Building the Kantorovich potential of three electrons on 8 sites of a body-centred cubic lattice

A finite lattice model has three electrons, at most one per site. With coordinates in units of 1/√3, the sites are A (0,1,0), B (2,1,0), C (2,3,0), D (1,0,1), E (3,0,1), F (1,2,1), G (2,1,2), H (3,2,3). The Coulomb pair energy 120/r is rounded to w = 120, 104, 73, 63, 60, 48 at squared distances r² = 1, 4/3, 8/3, 11/3, 4, 19/3. The mean occupations are ρ = A 0.5, B 0.5, C 0.6, D 0.15, E 0.15, F 0.25, G 0.3, H 0.55. A plan is a mixture of configurations (lists of occupied sites) with these means, and V is the least mean repulsion of any plan. No quantum state with these occupations has less.

The pair energies are
    B   C   D   E   F   G   H
A 104  73 120  63 120  73  48
B     104 120 120 120 104  63
C          63  63 120  73  63
D             104 104 120  60
E                  73 120  73
F                     120  73
G                         120

Given any potential u on the sites, call a configuration's repulsion minus its sum of u its net energy. If c is the lowest of the 56 net energies, averaging gives V ≥ c + Σ u_i ρ_i. Start from the Fermi–Amaldi potential, 2/3 of Σ_{j≠i} w_ij ρ_j, rounded: u = A 134, B 164, C 129, D 179, E 160, F 196, G 176, H 112. The lowest is DEF, with c = 281 − 179 − 160 − 196 = −254, so V ≥ −254 + 440.65 = 186.65.

If every lowest configuration has at most k electrons in a set S, but ρ(S) > k, raising u on S by δ gains δ(ρ(S) − k), until a fuller configuration ties. Each step scans many sets for an S with a large gain. It lists the configurations that are lowest, then one that ties with them soonest and its present net energy.
1. S = ABC has ρ = 1.6 but gets none from DEF. ACE has 2 there, at 199 − 134 − 129 − 160 = −224, so δ = 30/2 = 15. Now u = (149, 179, 144, 179, 160, 196, 176, 112), c = −254, V ≥ 210.65.
2. S = B has ρ = 0.5 but gets none from ACE, DEF. BFH has 1 there, at 256 − 179 − 196 − 112 = −231, so δ = 23. Now u = (149, 202, 144, 179, 160, 196, 176, 112), c = −254, V ≥ 222.15.
3. S = ABCDGH has ρ = 2.6 but gets at most 2 from ACE, BFH, DEF. ACG has 3 there, at 219 − 149 − 144 − 176 = −250, so δ = 4. Now u = (153, 206, 148, 183, 160, 196, 180, 116), c = −262, V ≥ 224.55.
4. S = BC has ρ = 1.1 but gets 1 from ACE, ACG, BDH, BFH. BCG has 2 there, at 281 − 206 − 148 − 180 = −253, so δ = 9. Now u = (153, 215, 157, 183, 160, 196, 180, 116), c = −271, V ≥ 225.45.
5. S = ABCH has ρ = 2.15 but gets 2 from ACE, ACG, BCG, BDH, BFH. ABH has 3 there, at 215 − 153 − 215 − 116 = −269, so δ = 2. Now u = (155, 217, 159, 183, 160, 196, 180, 118), c = −275, V ≥ 225.75.
6. S = CH has ρ = 1.15 but gets 1 from ABH, ACE, ACG, BCG, BDH, BFH. CDH has 2 there, at 186 − 159 − 183 − 118 = −274, so δ = 1. Now u = (155, 217, 160, 183, 160, 196, 180, 119), c = −276, V ≥ 225.9.

The lowest configurations can now be mixed into ρ, and such a plan attains the bound:
probability | configuration | repulsion | sum of u
0.25 | BFH | 120 + 63 + 73 = 256 | 532
0.2 | ACG | 73 + 73 + 73 = 219 | 495
0.15 | ABH | 104 + 48 + 63 = 215 | 491
0.15 | ACE | 73 + 63 + 63 = 199 | 475
0.15 | CDH | 63 + 63 + 60 = 186 | 462
0.1 | BCG | 104 + 104 + 73 = 281 | 557
Hence V = 0.25·256 + 0.2·219 + 0.15·215 + 0.15·199 + 0.15·186 + 0.1·281 = 225.9, which is 104.86 below the mean field, Σ_{i<j} w_ij ρ_i ρ_j ≈ 330.76. Relative to that 104.86, the gap was 37% initially, 15% after step 1, 1.3% after step 3 and 0.14% after step 5.

Other starting points would have given:
trial potential | u, rounded | lowest | V ≥ | gap
zero | 0, 0, 0, 0, 0, 0, 0, 0 | ACH, AEH | 184 | 40%
the Hartree potential Σ_{j≠i} w_ij ρ_j | 202, 246, 194, 268, 239, 295, 264, 168 | DEF | 140.8 | 81%
the potential of ρ less the one unit of charge nearest the site (its own first) | 143, 186, 148, 166, 138, 205, 180, 121 | BFH | 214.7 | 11%